Is the ground state in a magnetic field rotationally symmetric?

(a) A particle in the plane has H = −∇² − BL + B²r²/4 + v, with L its angular momentum, B = 4 and v = r⁴ + 4/r. Let E(m) be its lowest energy with L = m. Without a field the ground state has m = 0. Prove or refute that it still has.
(b) As in (a), with v = r⁴ + 8/r.
(c) As in (a), with v = r⁴ + 16/r.

Bounds are rounded outwards (lower ones down, upper ones up). Differences and percentages come from the rounded numbers as printed.

(a) For ψ = rᵐe^(imθ)f(r) with m ≥ 0, f is a radial function in 2m + 2 dimensions with V = v + B²r²/4 − mB, and E(−m) = E(m) + 2mB.

For m = 1, V = r⁴ + 4r² − 4 + 4/r. The state f = e^(−a²r²/2) has ⟨rⁿ⁺²⟩/⟨rⁿ⟩ = (n + 4)/(2a²) and ⟨r⟩ = 3√π/(4a), and kinetic energy 2a². So ⟨H⟩ = 2a² + 6/a⁴ + 8/a² − 4 + 2√π·a, which has a minimum near a = 1.44, and a = 3/2 gives E(1) ≤ 9/2 + 32/27 + 32/9 − 4 + 3√π = 283/54 + 3√π < 10.56.

For m = 0, V = r⁴ + 4r² + 4/r. For real W(r), integrating ‖ψ′ + Wψ‖² by parts gives H = A†A + U, with A = d/dr + W and U = V + div W − W², where div W = W′ + W/r (it is enough to treat ψ that vanish near r = 0). As A†A ≥ 0, E(0) ≥ inf U, and a number lies under U if the difference can be written with no negative term. With W = br + a, U = r⁴ + (4 − b²)r² − 2abr + 2b − a² + (a + 4)/r, and inf U is largest near a = −2.12 and b = 3.57. For W = 7r/2 − 25/12,
  div W = 7 − 25/(12r) and W² = 49r²/4 − 175r/12 + 625/144
  U = r⁴ − 33r²/4 + 175r/12 + 383/144 + 23/(12r)
  r(U − 3373/288) = r⁵ − 33r³/4 + 175r²/12 − 869r/96 + 23/12 = (r − 1/2)²[r(r − 3/2)² + 4(r − 39/32)² + 439/5376] + (363/448)(r − 47/66)² ≥ 0
so E(0) ≥ 3373/288 > 11.71.

So the claim is false. Uncertified, the levels for m = 0 to 3 are 12.084, 10.295, 10.300 and 11.008. The proved E(0) − E(1) ≥ 11.71 − 10.56 = 1.15 is 64% of the numerical difference.

(b) For m = 2, V = r⁴ + 4r² − 8 + 8/r. The state f = e^(−a²r²/2) has ⟨rⁿ⁺²⟩/⟨rⁿ⟩ = (n + 6)/(2a²) and ⟨r⟩ = 15√π/(16a), and kinetic energy 3a². So ⟨H⟩ = 3a² + 12/a⁴ + 12/a² − 8 + 3√π·a, which has a minimum near a = 1.48, and a = 3/2 gives E(2) ≤ 27/4 + 64/27 + 16/3 − 8 + 9√π/2 = 697/108 + 9√π/2 < 14.43.

For m = 0, V = r⁴ + 4r² + 8/r. With W = ar², U = (1 − a²)r⁴ + 4r² + 3ar + 8/r, and inf U is largest near a = 1.00. For W = r²,
  div W = 3r and W² = r⁴
  U = 4r² + 3r + 8/r
  r(U − 59/4) = 4r³ + 3r² − 59r/4 + 8 = 4r(r − 1)² + 11(r − 75/88)² + 7/704 ≥ 0
so E(0) ≥ 59/4 = 14.75.

So the claim is false. Uncertified, the levels for m = 0 to 4 are 17.324, 14.826, 14.181, 14.447 and 15.261. The proved E(0) − E(2) ≥ 14.75 − 14.43 = 0.32 is 10% of the numerical difference.

(c) For m = 3, V = r⁴ + 4r² − 12 + 16/r. The state f = e^(−a²r²/2) has ⟨rⁿ⁺²⟩/⟨rⁿ⟩ = (n + 8)/(2a²) and ⟨r⟩ = 35√π/(32a), and kinetic energy 4a². So ⟨H⟩ = 4a² + 20/a⁴ + 16/a² − 12 + 5√π·a, which has a minimum near a = 1.49, and a = 3/2 gives E(3) ≤ 9 + 320/81 + 64/9 − 12 + 15√π/2 = 653/81 + 15√π/2 < 21.36.

For m = 0, V = r⁴ + 4r² + 16/r. With W = ar², U = (1 − a²)r⁴ + 4r² + 3ar + 16/r, and inf U is largest near a = 0.997. For W = r²,
  div W = 3r and W² = r⁴
  U = 4r² + 3r + 16/r
  r(U − 45/2) = 4r³ + 3r² − 45r/2 + 16 = 4r(r − 1)² + 11(r − 53/44)² + 7/176 ≥ 0
so E(0) ≥ 45/2 = 22.5.

So the claim is false. Uncertified, the levels for m = 0 to 5 are 25.784, 22.778, 21.369, 20.993, 21.302 and 22.101. The proved E(0) − E(3) ≥ 22.5 − 21.36 = 1.14 is 24% of the numerical difference.